Weighted cluster bounds for the attractive Hubbard model on a two-dimensional net with triangles, 12-rings and five sites per cell at n = 3/2

Spin-½ electrons move on an infinite two-dimensional lattice with sites A, B, C, D and E in each cell. Each cell's bonds, with the far end's cell offset in brackets, are of three types:
  α: A–B, D–E
  β: A–C, B–C, C–D, C–E
  γ: D–E(1,0), B–A(1,1)
Coordination numbers are 3 for A, B, D and E, and 4 for C.

  H = −Σ_bonds t T_ij + Σ_sites U d_i,

with T_ij = Σ_σ (c†_iσ c_jσ + h.c.), n_i = n_i↑ + n_i↓ and d_i = n_i↑ n_i↓. Here t = 1 and U = −3. There are n = 3/2 electrons per site, or 15/2 per cell, and e is the ground-state energy per site. How well do clusters of 2 to 8 sites, and stars, bound e from below?

Bounds are rounded outwards (lower ones down, upper ones up), and levels are rounded down unless marked “about”; a tiny safety margin can shift even round values. Unless stated otherwise, gaps and percentages come from the printed numbers.

Single bonds. Sharing each site's terms equally among its bonds writes H − μ Σ n_i, with μ = 1, as a sum of two-site operators h.
  α, 2 per cell (1 = A, 2 = B): h = −T_12 − (d_1 + d_2) − (1/3)(n_1 + n_2). With N = 0 to 4 electrons the lowest levels are 0, −4/3, −7/6 − 0.5√17 ≥ −3.2283, −3 and −10/3.
  β, 4 per cell (1 = A, 2 = C): h = −T_12 − d_1 − 0.75 d_2 − (1/3) n_1 − 0.25 n_2. The levels are 0, −7/24 − (1/24)√577 ≥ −1.2926, −3.0844, −1.75 − (1/6)√37 ≥ −2.7638 and −35/12.
  γ, 2 per cell (1 = D, 2 = E): the same h as α.
A cell has ⟨Σ n_i⟩ = 7.5, so e ≥ [2 × (−3.3334) + 4 × (−3.0844) + 2 × (−3.3334) + 1 × 7.5]/5 ≥ −3.6343.

Stars. Give each site its own terms, with μ = −1, and half of each of its bonds. Its neighbours then enter through a single orbital 2, with hopping ½√(Σt²).
  A, B, D and E: Σt² = 3 × 1², so h = −√0.75 T_12 − 3 d_1 + n_1, with lowest levels 0, −0.5, −1.7764, −0.5√7 ≥ −1.3229 and −1 for N = 0 to 4.
  C: Σt² = 4 × 1², so h = −T_12 − 3 d_1 + n_1, with lowest levels 0, 0.5 − 0.5√5 ≥ −0.6181, −2, −√2 ≥ −1.4143 and −1 for N = 0 to 4.
So e ≥ [4 × (−1.7764) − 2.0000 − 1 × 7.5]/5 ≥ −3.3212.

Upper bounds come from trial states. Uncorrelated sites, filled at random so as to minimize just the on-site terms, have energy −2.25. A BCS state (on-site pair amplitudes up to 0.34) gives e ≤ −2.7812. Separate strips holding 15/16 of the bonds, in matrix-product states of bond dimension 120, give e ≤ −2.7824. A gap is the distance from a lower bound to −2.7824, relative to the energy −2.25 + 2.7824 = 0.5324 gained over the uncorrelated sites.

Anderson's clusters. Averaging a ground state over the lattice's symmetries keeps its energy and gives equivalent terms equal means. The equivalent sites are A ~ B ~ D ~ E. So if a cluster operator h has the same total coefficient, for each type of term, as one cell of H − μ Σ n_i, then 5e − 7.5μ = ⟨h⟩, which is at least the lowest level λ of h over all sectors of particle number and Sᶻ. Each bound has its own best μ, and a cluster's means refer to a mixture of the lowest states of h with the right density. Several clusters (I, II, …) may share h, and then their λ add. In equal sharing, each of them counts once for every symmetric copy that it has per cell. The table gives the lower bound on e when each total is shared equally, and when the shares are optimized. Sites are named by position, so B10 is site B of cell (1,0).
row | sites | shape | bonds | largest sector | equal weights | optimized | gap | seconds
(a) | A00 B00 C00; B00 C00 A11 | triangle; path | 1α 2β; 1β 1γ | 9 | −3.3004 | −2.9846 | 38% | 0.1
(b) | A00 B00 C00; A00 B00 A11 | triangle; path | 1α 2β; 1α 1γ | 9 | −3.3453 | −2.9981 | 41% | 0.1
(c) | A00 B00 C00 A11 | triangle, one dangling site | 1α 2β 1γ | 36 | −3.0429 | −2.9202 | 26% | 0.1
(d) | A00 B00 C00 D00 E10 | triangle, two dangling sites | 1α 3β 1γ | 100 | −3.0859 | −2.9758 | 36% | 0.2
(e) | B00 A11 B11 C11 A22 | triangle, two dangling sites | 1α 2β 2γ | 100 | −3.1203 | −2.8948 | 21% | 0.1
(f) | A00 B00 C00 D00 E00 E10 | two triangles, one dangling site | 2α 4β 1γ | 400 | −3.1233 | −2.8946 | 21% | 0.5
(g) | A00 B00 C00 D00 E00 E10 A11 | two triangles, two dangling sites | 2α 4β 2γ | 1225 | −2.9891 | −2.8855 | 19% | 1
(h) | A00 B00 C00 D00 E00 C10 D10 E10 | three triangles | 3α 6β 1γ | 4900 | −3.2207 | −2.8647 | 15% | 10
(i) | B00 D01 A11 B11 C11 D11 E11 E21 | two triangles, three dangling sites | 2α 4β 3γ | 4900 | −3.0163 | −2.8622 | 15% | 9
With equal weights (d), (e), (f), (h) and (i) each lose to some smaller cluster. Optimized, (a) with 3 sites beats every equal-weight row. At equal size, optimized (i) beats (h) despite having fewer bonds.

Number the sites as listed, from 1. Row (a) has bonds α 12, β 13 23 in I and β 12, γ 13 in II. Its optimized weights, at μ = −0.03, round to
  h on I = −2 T_12 − 3.77(T_13 + T_23)/2 − 3.28(d_1 + d_2)/2 − 3.06 d_3 − 1.81(n_1 + n_2)/2 + 0.11 n_3.
  h on II = −0.23 T_12 − 2 T_13 − 5.87 d_1 − 2.85 d_3 + 0.06 d_2 + 1.7 n_1 + 0.23 n_3 − 0.08 n_2.
With 0, 1, 2, … electrons the lowest levels are about 0.00, −4.46, −9.66, −9.16, −9.736, −9.20, −9.740 on I; 0.00, −1.18, −4.82, −4.91, −4.961, −4.960, −4.960 on II. The proved minima give e ≥ [−9.7401 − 4.9612 − 0.03 × 7.5]/5 ≥ −2.9853. A separate certificate, not shown, has less rounded coefficients, and its own minima over all particle numbers give −2.9846.

Row (c) has bonds α 12, β 13 23, γ 24. Its optimized weights, at μ = −0.18, round to
  h = −2 T_12 − 1.52 T_13 − 2.48 T_23 − 2 T_24 + 0.99 d_1 − 11.61 d_2 − 1.38 d_4 − 3 d_3 − 1.92 n_1 + 3.02 n_2 − 0.38 n_4 + 0.18 n_3.
The levels are about 0.00, −4.18, −10.11, −11.53, −13.240, −13.224, −13.251, −13.20, −13.20. The proved minimum gives e ≥ [−13.2513 − 0.18 × 7.5]/5 ≥ −2.9203. A separate certificate with less rounded coefficients gives −2.9202.

Row (e) has bonds α 23, β 24 34, γ 12 35. Its optimized weights, at μ = −0.25, round to
  h = −2 T_23 − 4(T_24 + T_34)/2 − 2(T_12 + T_35)/2 + 0.1(d_1 + d_5)/2 − 12.1(d_2 + d_3)/2 − 3 d_4 − 1.08(n_1 + n_5)/2 + 2.08(n_2 + n_3)/2 + 0.25 n_4.
The levels are about 0.00, −3.46, −8.97, −9.99, −11.50, −12.02, −12.599, −12.41, −12.599, −12.36, −12.50. The proved minimum gives e ≥ [−12.5992 − 0.25 × 7.5]/5 ≥ −2.8949. A separate certificate with less rounded coefficients gives −2.8948.

Row (g) has bonds α 12 45, β 13 23 34 35, γ 27 46. In its certificate, at μ = −0.24, h is the sum over rows of the coefficient times the average of the operators.
operators | equal share | mean at equal shares (uncertified) | optimized coefficient, rounded
T_ij on β bonds, total −4:
  T_13, T_35 | 1/2 | −0.05 | −1.68
  T_23, T_34 | 1/2 | 0.63 | −2.32
d_i on A, B, D and E, total −12:
  d_1, d_5 | 1/3 | 0.83 | −0.67
  d_2, d_4 | 1/3 | 0.29 | −9.7
  d_6, d_7 | 1/3 | 0.73 | −1.63
n_i on A, B, D and E, total 0.96:
  n_1, n_5 | 1/3 | 1.77 | −1
  n_2, n_4 | 1/3 | 0.88 | 2.26
  n_6, n_7 | 1/3 | 1.65 | −0.3
The terms that leave no choice add −2(T_12 + T_45)/2 − 2(T_27 + T_46)/2 − 3 d_3 + 0.24 n_3.
The levels are about 0.00, −2.44, −5.78, −7.33, −9.70, −10.38, −11.41, −11.91, −12.584, −12.41, −12.627, −12.41, −12.629, −12.37, −12.600. The proved minimum gives e ≥ [−12.6288 − 0.24 × 7.5]/5 ≥ −2.8858. A separate certificate with less rounded coefficients gives −2.8855. Equal weights let ⟨n_1⟩ exceed ⟨n_2⟩ by 0.89, and the optimum brings both to about 1.50.

Reweighting (g) gains 0.1036, or 50% of its gap at equal weights. By the unrounded bounds of separate runs, reweighting only d_i gives 86% of that gain, only n_i gives 76% and only T_ij gives 26%. Reweighting all but d_i gives 76%, all but n_i gives 89% and all but T_ij gives 92%.

The gap 0.1031 of (g) splits among the terms of H by the difference of their uncertified means:
term | coefficient per site | mean in the bound | in the best trial state | part of the gap
T_ij on α bonds | −0.4 | 0.572 | 0.288 | 0.114
T_ij on β bonds | −0.8 | 0.413 | 0.543 | −0.104
T_ij on γ bonds | −0.4 | 0.886 | 0.628 | 0.103
d_i on A, B, D and E | −2.4 | 0.653 | 0.695 | −0.101
d_i on C | −0.6 | 0.672 | 0.521 | 0.091

Result: −2.8622 ≤ e ≤ −2.7824, a gap of 15%. The lower bound comes from row (i), by a separate certificate that is not shown.